Flux 0 or π in the spinless t–V model on a chain with four-rings and four sites per cell

Spinless fermions move on an infinite one-dimensional lattice with sites A, B, C and D in each cell. Each cell's bonds, with the far end's cell offset in brackets, are of four types:
  α: A–D
  β: B–C, C–B(1)
  γ: B–D
  δ: B–D(1), D–B(1)
Coordination numbers are 1 for A, 5 for B, 2 for C, and 4 for D.

  H = Σ_bonds [−t T_ij + V n_i n_j],

with T_ij = c†_i c_j + h.c. and n_i = c†_i c_i. Here t = 1 and V = 1.5. In a second model t has the opposite sign on B–D, in every cell. Which has the lower ground-state energy per site e, at n = 1/8, 1/4, 1/2, 5/8 and 3/4 fermions per site?

Bounds are rounded outwards (lower ones down, upper ones up). Gaps come from the printed numbers.

Only the product of signs around a ring matters. The mean diagonal element of the k-th power of the matrix −t_ij sums closed walks of k steps. For k = 2 to 6 it is 3, 0, 26, 0 and 288 in the first model, and 3, 0, 18, 0 and 132 in the second, so rings of four sites tell them apart.

Lower bounds come from Anderson's argument. In a symmetry-averaged state equivalent terms have equal means, so one cell of H − μ Σ n_i has the same mean as any cluster operator h with the same total coefficient for each type of term. That mean is at least the lowest level of h over all particle numbers. In the second model the symmetries may change signs of c, so within a type a hopping on a reversed bond counts with a minus sign. The coefficients are optimized on the sites B0 C0 A1 B1 D1 B2, and then on B0 C0 D0 A1 B1 C1 D1 A2 B2 C2 D2 B3 D3, there with T_ij and n_i n_j allowed on further pairs, in 3 s a point. Sites are named by position, so B1 is site B of cell 1. Upper bounds are from matrix-product states of bond dimension up to 56. The gap between the two is given relative to the energy that the upper bound gains over uncorrelated sites, filled at random.

For the first model at n = 1/2, with sites numbered from 1 as listed, the coefficients on six sites, at μ = 1.7, round to
  h = −T_35 − 1.15 T_12 − 0.85 T_24 − T_45 − 1.4 T_15 − 0.6 T_56 + 1.5 n_3 n_5 + 1.59 n_1 n_2 + 1.41 n_2 n_4 + 1.5 n_4 n_5 + 2.22 n_1 n_5 + 0.78 n_5 n_6 − 1.7 n_3 − 0.58 n_1 − 1.19 n_4 + 0.07 n_6 − 1.7 n_2 − 1.7 n_5.
With 0, 1, 2, … fermions the lowest levels are about 0.00, −3.78, −5.683, −5.686, −5.37, −3.56, 2.20. The proved minimum gives e ≥ [−5.6857 + 1.7 × 2]/4 ≥ −0.5715. A separate certificate, not shown, has less rounded coefficients, and its own minimum over all particle numbers gives −0.5711.

For the second, the coefficients on six sites, at μ = 1.02, round to
  h = −T_35 − 1.44 T_12 − 0.56 T_24 + T_45 − 1.43 T_15 − 0.57 T_56 + 1.5 n_3 n_5 + 0.42 n_1 n_2 + 2.58 n_2 n_4 + 1.5 n_4 n_5 + 1.57 n_1 n_5 + 1.43 n_5 n_6 − 1.02 n_3 + 0.56 n_1 − 1.2 n_4 − 0.38 n_6 − 1.02 n_2 − 1.02 n_5.
The levels are about 0.00, −2.91, −4.542, −4.543, −4.28, −1.22, 4.92. The proved minimum gives e ≥ [−4.5434 + 1.02 × 2]/4 ≥ −0.6259. A separate certificate with less rounded coefficients gives −0.6258.

The table's other lower bounds, including all those on 13 sites, come from separate certificates that are not shown. Unless stated otherwise, what follows uses the better lower bound in each row.
n | model | lower bound, 6 sites | lower bound, 13 sites | upper bound | uncorrelated sites | gap
1/8 | first | −0.4629 | −0.3801 | −0.3613 | 0.0352 | 4.7%
1/8 | second | −0.3953 | −0.3277 | −0.3147 | 0.0352 | 3.7%
1/4 | first | −0.6232 | −0.4785 | −0.4549 | 0.1406 | 4.0%
1/4 | second | −0.5880 | −0.4802 | −0.4637 | 0.1406 | 2.7%
1/2 | first | −0.5711 | −0.4564 | −0.4502 | 0.5625 | 0.61%
1/2 | second | −0.6258 | −0.4678 | −0.4574 | 0.5625 | 1.0%
5/8 | first | −0.3461 | −0.1945 | −0.1735 | 0.8789 | 2.0%
5/8 | second | −0.4559 | −0.2401 | −0.2209 | 0.8789 | 1.7%
3/4 | first | 0.1306 | 0.1679 | 0.1706 | 1.2656 | 0.25%
3/4 | second | 0.1205 | 0.1493 | 0.1531 | 1.2656 | 0.34%

The second energy minus the first lies, at
  n = 1/8: between −0.3277 + 0.3613 = 0.0336 and −0.3147 + 0.3801 = 0.0654, so the first model is lower.
  n = 1/4: between −0.4802 + 0.4549 = −0.0253 and −0.4637 + 0.4785 = 0.0148, so these bounds do not decide. The trial energies differ by −0.0088.
  n = 1/2: between −0.4678 + 0.4502 = −0.0176 and −0.4574 + 0.4564 = −0.001, so the second model is lower.
  n = 5/8: between −0.2401 + 0.1735 = −0.0666 and −0.2209 + 0.1945 = −0.0264, so the second model is lower.
  n = 3/4: between 0.1493 − 0.1706 = −0.0213 and 0.1531 − 0.1679 = −0.0148, so the second model is lower.
The 6-site bounds decide none of these. By continuity the two energies cross between n = 1/8 and 1/2.